Density-matrix bounds for the cyclopropenyl radical (C₃H₃) as its C1–C2 and C2–C3 bonds stretch, (7e, 7o)

The model geometry is Cs, with these bond lengths in Å: C1–C2, C2–C3 1.46; C1–C3 1.32; C1–H1, C3–H3 1.08; C2–H2 1.09. Angles: H2–C2–C1 129°, H1–C1–C2 148°. Dihedrals: C3–C2–C1–H1 178°, H2–C2–C1–C3 about 114°. From there C1–C2 and C2–C3 are set to r = 1.3, 1.46, 1.6, 1.8, 1.9, 2.1 and 2.3 Å, with the other exactly given coordinates fixed. At each point H is the Coulomb Hamiltonian of 7 electrons in the 7 natural orbitals of a ²A′ CASSCF/cc-pVDZ solution, with 7 inner orbitals (5 a′, 2 a″) kept full. This finite model is defined by its integrals in double precision, and its lower bounds say nothing about the continuum.

Orbitals at 1.46 Å (Cs labels; main atomic weights):
1 (a′): σ(C1–C2, C2–C3); C1/C3 2p 54%, C2 2p 24%
2 (a″): mixed; C2 2p 54%, C1/C3 2p 34%
3 (a′): mixed; C1/C3 2p 83%, C2 2p 16%
4 (a′): on C2; C2 2p 67%, C1/C3 2p 16%
5 (a″): mixed; C1/C3 2p 100%
6 (a″): σ*(C1–C2, C2–C3); C2 2p 45%, C1/C3 2p 42%
7 (a′): σ*(C1–C2, C2–C3); C2 2p 27%, C2 2s 26%, C1/C3 2p 22%

E(r) is H's lowest doublet eigenvalue, in millihartree (mEh) from −115.198 hartree. The correlation energy will mean its depth below Φ, the high-spin determinant of these orbitals with most weight in that state. How do the lower bounds hold up along this path, and what do they prove about its shape?

Energy bounds are rounded outwards (lower ones down, upper ones up). The gaps and percentages that follow come from the printed numbers.

⟨H⟩ is linear in the one- and two-electron density matrices (the moments), so its minimum under conditions that every state obeys is a lower bound, here certified in interval arithmetic. The minimizing moments are called the optimum. With annihilators a, occupations n = a†a and their total N, ⟨B†B⟩ ≥ 0 for any linear combination B of monomials aa (D), a†a† (Q) or a†a (G). For aaa (T1) or a†aa (T2), the three-electron terms cancel in ⟨B†B + BB†⟩ ≥ 0. With S_z = S = 1/2, the sum rules are ⟨X(N↑ − 4)⟩ = ⟨X(N↓ − 3)⟩ = ⟨XS₊⟩ = 0 for X = 1 or a†a.

Full CI gives the trial state Ψ (²A′), which is numerically exact, so the gaps below are the lower bounds' own slack.
r | natural occupations | weight of Φ | correlation energy | E ≤
1.3 Å | 1.99 1.98 1.95 0.99 0.06 0.02 0.01 | 0.95 | 65.7 | −22.343
1.46 Å | 1.98 1.97 1.94 1.00 0.07 0.03 0.02 | 0.94 | 79.1 | −79.095
1.6 Å | 1.97 1.95 1.93 1.00 0.07 0.05 0.03 | 0.92 | 91.8 | −72.465
1.8 Å | 1.95 1.92 1.91 1.00 0.09 0.08 0.06 | 0.89 | 112 | −28.997
1.9 Å | 1.93 1.92 1.88 1.00 0.11 0.08 0.07 | 0.86 | 122 | −2.887
2.1 Å | 1.91 1.89 1.81 1.01 0.18 0.12 0.09 | 0.80 | 147 | 47.18
2.3 Å | 1.90 1.83 1.68 1.02 0.27 0.20 0.10 | 0.71 | 176 | 88.37

Lower bounds, with each gap as a share of the correlation energy:
r | DQ | DQG | DQG+T1 | DQG+T1+T2
1.3 Å | −234 (322%) | −29.81 (11%) | −24.37 (3.1%) | −22.546 (0.31%)
1.46 Å | −408 (416%) | −88.12 (11%) | −81.78 (3.4%) | −79.480 (0.49%)
1.6 Å | −542 (511%) | −83.14 (12%) | −76.02 (3.9%) | −73.106 (0.70%)
1.8 Å | −735 (630%) | −42.57 (12%) | −34.35 (4.8%) | −30.191 (1.1%)
1.9 Å | −816 (666%) | −18.19 (13%) | −9.41 (5.3%) | −4.436 (1.3%)
2.1 Å | −955 (682%) | 27.72 (13%) | 37.90 (6.3%) | 44.80 (1.6%)
2.3 Å | −1061 (653%) | 63.2 (14%) | 76.19 (6.9%) | 84.97 (1.9%)
mean seconds | 0.4 | 0.7 | 1.2 | 9.8

Next is the DQG optimum, uncertified. An eigenvalue is the least value of a condition's mean square over B with coefficients of norm 1 (– if above −10⁻⁵). At 2.3 Å another doublet is so close that the optimum may resemble a mixture of states.
r | DQG gap | largest difference from Ψ's occupations | T1 eigenvalue | T2 eigenvalue | gap closed by T1
1.3 Å | 7.467 | 0.011 | −0.0048 | −0.0075 | 73%
1.46 Å | 9.025 | 0.013 | −0.0065 | −0.012 | 70%
1.6 Å | 10.675 | 0.015 | −0.0081 | −0.016 | 67%
1.8 Å | 13.573 | 0.024 | −0.012 | −0.020 | 61%
1.9 Å | 15.303 | 0.030 | −0.014 | −0.023 | 57%
2.1 Å | 19.46 | 0.052 | −0.022 | −0.034 | 52%
2.3 Å | 25.17 | 0.14 | −0.037 | −0.055 | 52%

At 1.46 Å, Ψ has the leading weights |2221000⟩ 0.937, |2201200⟩ 0.020, |1121011⟩ 0.0070 (digits are occupations of that point's natural orbitals, in order). The DQG optimum violates T1, for example on orbitals 2, 3, 5 [mixed]. For B = a₅↓a₃↓a₂↓ (braces are anticommutators), {B†, B} = n₂↓n₃↓n₅↓ + (1−n₂↓)(1−n₃↓)(1−n₅↓) = 1 − n₂↓ − n₃↓ − n₅↓ + n₂↓n₃↓ + n₂↓n₅↓ + n₃↓n₅↓ has the mean 0.0017 in Ψ, but −0.0017 in that optimum. Alone, this inequality gives E ≥ −88.09, closing 0.3% of the gap.

That optimum also violates T2, for example on orbitals 1 [σ(C1–C2, C2–C3)], 2 [mixed] and 6, 7 [σ*(C1–C2, C2–C3)]. Take B₁ = a†₁↑a₆↓a₁↓ and B₂ = a†₂↑a₇↓a₁↓.
rounded mean of | Ψ | DQG
{B₁†, B₁} = (1−n₁↑)n₁↓n₆↓ + n₁↑(1−n₁↓)(1−n₆↓) = n₁↑ − n₁↑n₁↓ − n₁↑n₆↓ + n₁↓n₆↓ | 0.0066 | 0.0027
{B₂†, B₂} = n₁↓(1−n₂↑)n₇↓ + (1−n₁↓)n₂↑(1−n₇↓) | 0.0048 | −0.0001
{B₁†, B₂} = −[n₁↓ + (1−n₁↓)]a†₂↑a†₆↓a₇↓a₁↑ = −a†₂↑a†₆↓a₇↓a₁↑ | −0.0030 | −0.0025
The last column's −0.0001 for B₂ is already impossible, and the cross term makes it worse. For B = B₁ + B₂, ⟨B†B + BB†⟩ = 0.0027 − 0.0001 − 2×0.0025 = −0.0024, against 0.0054 in Ψ. Alone, this 2×2 block gains next to nothing.

At 2.3 Å, where the DQG gap is largest in mEh, Ψ has the leading weights |2221000⟩ 0.713, |2111110⟩ 0.054, |2201200⟩ 0.054. The DQG optimum violates T1, for example on orbitals 2 [σ(C1–C2, C2–C3)], 3 [mixed] and 5 [σ*(C1–C2, C2–C3)]. For B = a₅↑a₃↓a₂↓, {B†, B} = n₂↓n₃↓n₅↑ + (1−n₂↓)(1−n₃↓)(1−n₅↑) = 1 − n₂↓ − n₃↓ − n₅↑ + n₂↓n₃↓ + n₂↓n₅↑ + n₃↓n₅↑ has the mean 0.012 in Ψ, but −0.019 in that optimum. Alone, this inequality gives E ≥ 63.4, closing 0.8% of the gap.

That optimum also violates T2, for example on orbitals 2 [σ(C1–C2, C2–C3)] and 3 [mixed]. For B = a†₂↓a₃↑a₂↑, {B†, B} = n₂↑(1−n₂↓)n₃↑ + (1−n₂↑)n₂↓(1−n₃↑) = n₂↓ − n₂↑n₂↓ + n₂↑n₃↑ − n₂↓n₃↑ has the mean 0.011 in Ψ, but −0.014 in that optimum. Alone, this inequality gives E ≥ 63.4, closing 0.8% of the gap.

One point's lower bound and another's upper bound enclose E(2.3 Å) − E(1.46 Å), which the trial energies put at 167.465.
conditions | at least | at most | width over that
DQG | 63.2 − (−79.095) = 142.295 | 88.37 − (−88.12) = 176.49 | 20%
DQG+T1 | 76.19 − (−79.095) = 155.285 | 88.37 − (−81.78) = 170.15 | 8.9%
DQG+T1+T2 | 84.97 − (−79.095) = 164.065 | 88.37 − (−79.480) = 167.85 | 2.3%
DQG+T1 proves that 1.46 Å is the lowest of these points in this orbital space, whereas DQG cannot rule out 1.6 Å.